H₅⁴⁺ as an even chain of five, lowest π state: a lower bound from the local energy of a combination of Slater functions

An electron moves around these fixed nuclei, with positions (x, y, z) in bohr:
  1: charge 1 at (0, 0, −5.6)
  2: charge 1 at (0, 0, −2.8)
  3: charge 1 at (0, 0, 0)
  4: charge 1 at (0, 0, 2.8)
  5: charge 1 at (0, 0, 5.6)
E is the lowest level that is odd in x. In atomic units, without the constant repulsion between the nuclei, H = −∇²/2 + V, where V is the sum over the nuclei of −(charge)/(distance from the nucleus). The lowest such state is χ = x times a positive function, as it has no nodes beyond those that its symmetry forces. Since ∇²χ = 0, ∇²(χf) = χΔf, where Δf = ∇²f + 2∇χ·∇f/χ.
A variational calculation with many Gaussians gives E ≈ −0.9904 (computed). The task is to prove a lower bound without a basis set.

Terms that are alike share a coefficient, and are written as sums:
  Σ is over all the nuclei
  Σ_A is over nuclei 1 and 5
  Σ_B is over nuclei 2 and 4
  Σ_C is over nucleus 3
  Σ_K is over the pairs (1, 2) and (5, 4), 2.8 apart
  Σ_L is over the pairs (2, 3) and (4, 3), 2.8 apart
Inside a sum, a is the electron's distance from the first nucleus and b from the second. So |∇a| = 1 and Δa = 4/a, and c = ∇a·∇b is the cosine of the angle between the directions to the two nuclei. Also r² = x² + y² + z².

For a positive function P, which may have cusps but no kink across a surface, the local energy of φ = χP is
  W = Hφ/φ = V − ΔP/(2P).
For any state ψ of this symmetry, integration by parts gives ⟨ψ|H − W|ψ⟩ = ∫|∇ψ − ψ∇φ/φ|²/2 ≥ 0, so E ≥ inf W (Barta's inequality). If P is a linear combination of fixed functions, W ≥ a given bound is one linear constraint on the coefficients for each point, so the best bound comes from linear programs, and needs no integrals. Only a few constraints are active. Adding a multiple of f to P changes W at the rate ((V − W)f − Δf/2)/P. The sum of these rates, weighted by the active constraints' Lagrange multipliers, is the rate at which the best bound starts to change, so it gives the coefficient's sign. The exception is an f that outgrows P far away, as a negative coefficient would then make P negative. Limits are for ε → 0⁺. Where W diverges, the constraint is that its leading coefficient is not negative, and the rates are those of that coefficient. The rates use the printed coefficients. Multipliers and optimized values are only computed. The multipliers add up to 1, apart from those where W diverges, and negligible ones are left out. “Proved” means that P > 0 and W ≥ the bound were verified for all configurations by interval arithmetic on boxes, with 1/r as a coordinate far away, and with each pole bounded through its coefficient. Proved bounds are rounded down, and the gaps and their percentages come from the bounds and E as printed.

Far away, W tends to −k²/2 if P falls off as exp(−kr), so the bound can only approach E if k ≤ √(−2E) ≈ 1.41. Start with equal orbitals on all the nuclei, P = Σ(exp(−1.2a)). At a nucleus, W has a pole with coefficient 2.4/P minus the charge. For one nucleus of each kind:
  nucleus 1: P ≈ 1.036, coefficient 1.317
  nucleus 2: P ≈ 1.071, coefficient 1.241
  nucleus 3: P ≈ 1.072, coefficient 1.239
No pole is negative, and E ≥ −1.157 is proved, which leaves a gap of 0.17 to the computed E. W is lowest at (2.2, 0, 1.3), 2.6 from nucleus 3, which is constraint (1).

Each new term comes from a scan of simple ones, with exponents and constants sized from the variational calculation. Every candidate in turn is added, with all the coefficients roughly optimized, and is set aside if that fails or makes them very large. One of the rest is picked by how close its bound comes to the computed E, with a penalty for a long formula. The other candidates shown are sampled afterwards, favouring those that gain, but leaving out any that beat it or nearly tie. Pairs of the candidates shown are tried too, though some may be skipped. A pair is kept only if it looks clearly better than those tried that include the term picked and have no tiny coefficient. The search also tries dropping a term that it added earlier. These tries are reported only when they are adopted.

Round 1. About 80 candidates are tried for a term βf, including these:
  f = Σ_L(exp(−0.6a − 0.6b)), Δf = Σ_L((−2.4/a − 2.4/b + 0.72(1 + c)) exp(−0.6a − 0.6b)).
  f = Σ_K(b² exp(−1.2a)), Δf = Σ_K((10 − 4.8b²/a + 1.44b² − 4.8bc) exp(−1.2a)). It outgrows P far away, so β ≥ 0.
  f = Σ_K(exp(−1.2a − 0.6b)), Δf = Σ_K((−4.8/a − 2.4/b + 1.8 + 1.44c) exp(−1.2a − 0.6b)).
  f = Σ_A(a exp(−2a)), Δf = Σ_A((4/a − 12 + 4a) exp(−2a)).
With all the coefficients optimized again:
  f | rate at (1) | best β | bound
  Σ_L(exp(−0.6a − 0.6b)) | 0.094 | 3.2 | −1.089
  Σ_K(b² exp(−1.2a)) | −0.081 | no gain (meaning under about 1% of what is left to gain)
  Σ_K(exp(−1.2a − 0.6b)) | −0.0050 | −0.62 | −1.153
  Σ_A(a exp(−2a)) | −0.0034 | −1.3 | −1.152
Keep Σ_L(exp(−0.6a − 0.6b)), so that P = Σ(exp(−1.2a)) + β Σ_L(exp(−0.6a − 0.6b)).
With β = 3, E ≥ −1.091 is proved, which leaves a gap of 0.10.
At the optimum, the active constraints are:
  (1) (3.1, 0, 0), 3.1 from nucleus 3: multiplier 0.75
  (2) (1.7, 0, 4.1), 2.1 from nucleus 4: multiplier 0.25

Round 2. About 80 candidates are tried for a term γf, including these:
  f = r² exp(−1.2√(5 + r²)), Δf = (10 + 1.44r⁴/(5 + r²) + 1.2r⁴/((5 + r²)√(5 + r²)) − 10.8r²/√(5 + r²)) exp(−1.2√(5 + r²)). It outgrows P far away, so γ ≥ 0.
  f = Σ_K(ab exp(−a − b)), Δf = Σ_K((4a/b + 4b/a − 6a − 6b + 2c + 2ab − 2ac − 2bc + 2abc) exp(−a − b)).
  f = Σ_L(exp(−0.6a − 1.2b)), Δf = Σ_L((−2.4/a − 4.8/b + 1.8 + 1.44c) exp(−0.6a − 1.2b)).
  f = Σ_A(exp(−2a)), Δf = Σ_A((4 − 8/a) exp(−2a)).
  f = Σ_L((a + b) exp(−0.6a − 0.6b)), Δf = Σ_L((4/a − 2.4(a + b)/a + 4/b − 2.4(a + b)/b − 2.4(1 + c) + 0.72(1 + c)(a + b)) exp(−0.6a − 0.6b)). It outgrows P far away, so γ ≥ 0.
  f = z² exp(−1.2√(5 + r²))/(5 + r²), Δf = (2/(5 + r²) − 10.8z²/((5 + r²)√(5 + r²)) − 18z²/(5 + r²)² + 1.44r²z²/(5 + r²)² + 6r²z²/((5 + r²)²√(5 + r²)) + 8r²z²/(5 + r²)³) exp(−1.2√(5 + r²)).
With all the coefficients optimized again:
  f | rates at (1), (2) | weighted sum | best γ | bound
  r² exp(−1.2√(5 + r²)) | 0.25, −0.031 | 0.18 | 0.18 | −1.076
  Σ_K(ab exp(−a − b)) | −0.0072, 0.16 | 0.035 | 2.3 | −1.081
  Σ_L(exp(−0.6a − 1.2b)) | −0.014, −0.0050 | −0.012 | −1.8 | −1.065
  Σ_A(exp(−2a)) | −0.000067, −0.027 | −0.0068 | −0.33 | −1.087
  Σ_L((a + b) exp(−0.6a − 0.6b)) | 0.25, −0.024 | 0.18 | 0.24 | −1.057
  z² exp(−1.2√(5 + r²))/(5 + r²) | −0.0061, −0.00070 | −0.0048 | −1.7 | −1.083
Keep Σ_L((a + b) exp(−0.6a − 0.6b)), so that P = Σ(exp(−1.2a)) + β Σ_L(exp(−0.6a − 0.6b)) + γ Σ_L((a + b) exp(−0.6a − 0.6b)).
With γ = 0.2 and β = 0.9, E ≥ −1.059 is proved, which leaves a gap of 0.069.
At the optimum, the active constraints are:
  (1) (1.7, 0, 4), 2.1 from nucleus 4: multiplier 0.66
  (2) (1.7, 0, 1.3), 2.1 from nucleus 3: multiplier 0.34

Round 3. About 80 candidates are tried for a term δf, including these:
  f = Σ_A(a² exp(−4a)), Δf = Σ_A((10 − 32a + 16a²) exp(−4a)).
  f = Σ_L(exp(−0.24a − 0.96b)), Δf = Σ_L((−0.96/a − 3.84/b + 0.0576(17 + 8c)) exp(−0.24a − 0.96b)).
  f = Σ_L(exp(−1.2a)/(2 + b)), Δf = Σ_L((−4.8/(a(2 + b)) + 1.44/(2 + b) − 4/(b(2 + b)²) + 2.4c/(2 + b)² + 2/(2 + b)³) exp(−1.2a)).
  f = Σ_B(exp(−2a)), Δf = Σ_B((4 − 8/a) exp(−2a)).
  f = Σ_K((a − b)² exp(−0.6a − 0.6b)), Δf = Σ_K((8(a − b)/a − 2.4(a − b)²/a − 8(a − b)/b − 2.4(a − b)²/b + 4(1 − c) + 0.72(1 + c)(a − b)²) exp(−0.6a − 0.6b)).
  f = Σ_K(ab exp(−a − b)).
  f = Σ_C(a² exp(−4a)), Δf = Σ_C((10 − 32a + 16a²) exp(−4a)).
With all the coefficients optimized again:
  f | rates at (1), (2) | weighted sum | best δ | bound
  Σ_A(a² exp(−4a)) | −0.0058, −0.0000032 | −0.0038 | −2.9 | −1.049
  Σ_L(exp(−0.24a − 0.96b)) | −0.024, 0.016 | −0.010 | −0.34 | −1.055
  Σ_L(exp(−1.2a)/(2 + b)) | −0.00057, −0.0018 | −0.00099 | no gain
  Σ_B(exp(−2a)) | −0.032, −0.023 | −0.029 | −0.42 | −1.045
  Σ_K((a − b)² exp(−0.6a − 0.6b)) | −0.55, −0.0086 | −0.37 | −0.22 | −1.021
  Σ_K(ab exp(−a − b)) | 0.15, −0.012 | 0.095 | 1.7 | −1.024
  Σ_C(a² exp(−4a)) | −0.000013, −0.0056 | −0.0019 | −2.6 | −1.053
Keep Σ_K((a − b)² exp(−0.6a − 0.6b)), so that P = Σ(exp(−1.2a)) + β Σ_L(exp(−0.6a − 0.6b)) + γ Σ_L((a + b) exp(−0.6a − 0.6b)) + δ Σ_K((a − b)² exp(−0.6a − 0.6b)).
With δ = −0.2, γ = 0.6 and β = 1.9, E ≥ −1.022 is proved, which leaves a gap of 0.032.
At the optimum, the active constraints are:
  (1) (2, 0, 3.1), 2.0 from nucleus 4: multiplier 0.88
  (2) (1.1, 0, 1.5), 1.7 from nucleus 4: multiplier 0.12

Round 4. So far k = 1.2. Try other values in P = Σ(exp(−ka)) + β Σ_L(exp(−0.5ka − 0.5kb)) + γ Σ_L((a + b) exp(−0.5ka − 0.5kb)) + δ Σ_K((a − b)² exp(−0.5ka − 0.5kb)), optimizing the coefficients for each:
  k = 1: −1.030
  k = 1.1: −1.025
  k = 1.2: −1.021
  k = 1.3: −1.023
  k = 1.4: −1.087
So k stays at 1.2.

Round 5. About 80 candidates are tried for a term ηf, including these:
  f = Σ_K(ab exp(−a − b)).
  f = Σ_K(exp(−1.2b)/(10 + a)), Δf = Σ_K((−4.8/(b(10 + a)) + 1.44/(10 + a) − 4/(a(10 + a)²) + 2.4c/(10 + a)² + 2/(10 + a)³) exp(−1.2b)).
  f = Σ_L(exp(−0.96a − 0.24b)), Δf = Σ_L((−3.84/a − 0.96/b + 0.0576(17 + 8c)) exp(−0.96a − 0.24b)).
  f = Σ_K(ab exp(−2a − 2b)), Δf = Σ_K((4a/b + 4b/a − 12a − 12b + 2c + 8ab − 4ac − 4bc + 8abc) exp(−2a − 2b)).
  f = Σ_K((b − a) exp(−1.2b)), Δf = Σ_K((−4/a + 4/b − 7.2 + 4.8a/b − 1.44a + 1.44b + 2.4c) exp(−1.2b)).
With all the coefficients optimized again:
  f | rates at (1), (2) | weighted sum | best η | bound
  Σ_K(ab exp(−a − b)) | 0.027, −0.0080 | 0.023 | 0.77 | −1.011
  Σ_K(exp(−1.2b)/(10 + a)) | 0.0029, −0.0010 | 0.0024 | 6.6 | −1.012
  Σ_L(exp(−0.96a − 0.24b)) | 0.019, 0.029 | 0.020 | 0.64 | −1.014
  Σ_K(ab exp(−2a − 2b)) | −0.00090, −0.00017 | −0.00081 | −4.5 | −1.018
  Σ_K((b − a) exp(−1.2b)) | 0.024, −0.074 | 0.012 | 0.10 | −1.021
Keep Σ_K(ab exp(−a − b)), so that P = Σ(exp(−1.2a)) + β Σ_L(exp(−0.6a − 0.6b)) + γ Σ_L((a + b) exp(−0.6a − 0.6b)) + δ Σ_K((a − b)² exp(−0.6a − 0.6b)) + η Σ_K(ab exp(−a − b)).
With η = 0.7, δ = −0.2, γ = 1.04 and β = 3.2, E ≥ −1.012 is proved, which leaves a gap of 0.022.

Round 6. About 80 candidates are tried for a term ζf, including these:
  f = Σ_A(a² exp(−2a)), Δf = Σ_A((10 − 16a + 4a²) exp(−2a)).
  f = Σ_L((a − b) exp(−1.2a)), Δf = Σ_L((4/a − 4/b − 7.2 + 4.8b/a + 1.44a − 1.44b + 2.4c) exp(−1.2a)).
  f = Σ_B(exp(−1.2a)), Δf = Σ_B((1.44 − 4.8/a) exp(−1.2a)).
  f = Σ_C(a² exp(−4a)).
  f = Σ_K((b² − a²) exp(−2b)), Δf = Σ_K((8a²/b − 16b − 4a² + 8ac + 4b²) exp(−2b)).
  f = Σ_C(a² exp(−2a)), Δf = Σ_C((10 − 16a + 4a²) exp(−2a)).
  f = Σ_K(b² exp(−1.2a)). It outgrows P far away, so ζ ≥ 0.
With all the coefficients optimized again:
  f | best ζ | bound
  Σ_A(a² exp(−2a)) | −0.34 | −1.0097
  Σ_L((a − b) exp(−1.2a)) | −0.096 | −1.0100
  Σ_B(exp(−1.2a)) | no gain
  Σ_C(a² exp(−4a)) | −2.6 | −1.0064
  Σ_K((b² − a²) exp(−2b)) | 0.013 | −1.0105
  Σ_C(a² exp(−2a)) | 0.26 | −1.0072
  Σ_K(b² exp(−1.2a)) | no gain
Keep Σ_C(a² exp(−4a)), so that P = Σ(exp(−1.2a)) + β Σ_L(exp(−0.6a − 0.6b)) + γ Σ_L((a + b) exp(−0.6a − 0.6b)) + δ Σ_K((a − b)² exp(−0.6a − 0.6b)) + η Σ_K(ab exp(−a − b)) + ζ Σ_C(a² exp(−4a)).
With ζ = −2.6, η = 0.95, δ = −0.2, γ = 0.93 and β = 3.1, E ≥ −1.0069 is proved, which leaves a gap of 0.017.

In all, P = Σ(exp(−1.2a)) + 3.1 Σ_L(exp(−0.6a − 0.6b)) + 0.93 Σ_L((a + b) exp(−0.6a − 0.6b)) − 0.2 Σ_K((a − b)² exp(−0.6a − 0.6b)) + 0.95 Σ_K(ab exp(−a − b)) − 2.6 Σ_C(a² exp(−4a))
gives E ≥ −1.0069. The gap is 1.7% of the binding energy, −E.